Barta's bound for the XXZ model on a polyhedron of 9 quadrilaterals and 4 hexagons

For 19 spins 1/2, H = Σ (SᵢˣSⱼˣ + SᵢʸSⱼʸ + 2 SᵢᶻSⱼᶻ) over 30 bonds: the path 1–2–…–19, 1–4, 1–6, 2–9, 3–18, 4–19, 5–14, 7–14, 8–13, 10–17, 11–16, 12–15, 16–19. Bound the lowest energy E with total Sᶻ = 1/2, and the step from E to the lowest energy with Sᶻ = 3/2.

Bounds are rounded outwards (lower ones down, upper ones up) unless marked “about”, and the stars' minima are rounded down. Errors and the step's range come from the printed bounds.

Rotating the sublattice {2,4,6,8,10,12,14,16,18} by π about z (Marshall) makes every exchange element −1/2, so E ≥ min Hψ/ψ for any ψ > 0 on the 92,378 configurations with 9 spins down. If a counts antiparallel bonds, ψ = 1 has Hψ/ψ = 15 − 1.5a. As a is at most 30 and averages 30×2×9×10/(19×18) = 300/19, −30 ≤ E ≤ −8.684.

Take ψ = tᵃ with t = 1.48. Exchanging an antiparallel bond's spins adds −½t^(the change in a) to the diagonal energy. The worst configuration at 12 of the 23 values of a:
a | configurations | down spins of the worst | Hψ/ψ
30 | 1 | {2,4,6,8,10,12,14,16,18} | −15 − ½(18t⁻⁴ + 12t⁻⁵) ≥ −17.721
26 | 18 | {2,4,5,8,10,12,14,16,18} | −11 − ½(t⁴ + 2t⁻¹ + 2t⁻² + 4t⁻³ + 13t⁻⁴ + 4t⁻⁵) ≥ −16.785
24 | 171 | {3,4,5,7,9,11,13,15,17} | −9 − ½(2t³ + 3 + 3t⁻² + 4t⁻³ + 9t⁻⁴ + 3t⁻⁵) ≥ −16.193
22 | 840 | {3,4,5,8,10,12,14,16,18} | −7 − ½(2t⁴ + t³ + 2t⁻¹ + 5t⁻² + 2t⁻³ + 6t⁻⁴ + 4t⁻⁵) ≥ −16.452
20 | 3687 | {2,4,6,8,10,11,12,13,18} | −5 − ½(2t⁵ + t⁴ + 2 + 6t⁻² + 2t⁻³ + 5t⁻⁴ + 2t⁻⁵) ≥ −17.840
18 | 9525 | {2,4,5,9,10,14,15,16,18} | −3 − ½(3t⁴ + 2t³ + 2 + 2t⁻¹ + 2t⁻² + 4t⁻³ + 3t⁻⁴) ≥ −16.501
16 | 14,400 | {1,4,6,8,10,11,12,13,18} | −1 − ½(2t⁵ + 2t⁴ + 6 + 3t⁻¹ + 3t⁻²) ≥ −17.597
14 | 11,646 | {1,3,4,5,6,8,10,11,12} | 1 − ½(3t⁵ + 5t² + 3 + 3t⁻²) ≥ −17.313
12 | 4920 | {1,3,4,5,6,9,10,11,12} | 3 − ½(3t⁵ + 2t⁴ + 4t² + 1 + 2t⁻²) ≥ −17.787
10 | 1221 | {1…6,10,11,12} | 5 − ½(3t⁵ + 2t⁴ + 4t² + 1) ≥ −15.330
8 | 174 | {1,4,5,6,7,14,15,16,19} | 7 − ½(2t⁵ + 4t⁴ + 2t³) ≥ −12.939
6 | 15 | {5…9,12,13,14,15} | 9 − ½(2t⁵ + 2t⁴ + 2t²) ≥ −5.090
The other values of a give at least −17.787, so E ≥ −17.840. Raising t worsens the row a = 20, and lowering it a = 30. Numerically, those values of a hold 0.42% and 66% of the true state's weight.

For comparison, a star of d bonds with Sᶻ = m has its lowest level at −Δ/4 − ½√((d+1)²/4 + (Δ² − 1)m²) if |m| ≤ (d − 1)/2, where Δ = 2 is the zz coupling. Its polarized states, at Δd/4, lie higher. H is the sum of the stars of 3 and 4 bonds around {2,4,6,8,10,12,14,16,18}, with the minima −0.5 − ½√(2² + 3×1²) and −0.5 − ½√(2.5² + 3×1.5²), so E ≥ −6×1.823 − 3×2.303 = −17.847.

The eigenvector certifies −16.72180 ≤ E ≤ −16.72179. Barta's and Rayleigh's bounds, each optimized, with parameters counted after symmetry and errors relative to that upper end:
  tᵃ (1 parameter, 0.2 s): −17.749 (6.1%) and −15.734 (5.9%)
  a factor per bond and site (11 parameters, 0.3 s): −17.129 (2.4%) and −16.279 (2.6%)
  + pairs at distance 2 (22 parameters, 0.8 s): −16.980 (1.5%) and −16.575 (0.88%)
  + all pairs (36 parameters, 1 s): −16.879 (0.94%) and −16.598 (0.74%)
Rayleigh's best t is about 1.949, and at its unrounded value Barta's bound is about −68.8.

With 8 spins down, such functions give [−14.939, −14.146]. So by them alone the step lies between −14.939 + 16.598 = 1.659 and −14.146 + 16.879 = 2.733. That sector's eigenvector certifies [−14.27916, −14.27915], and the two eigenvectors narrow the difference to [2.44263, 2.44265].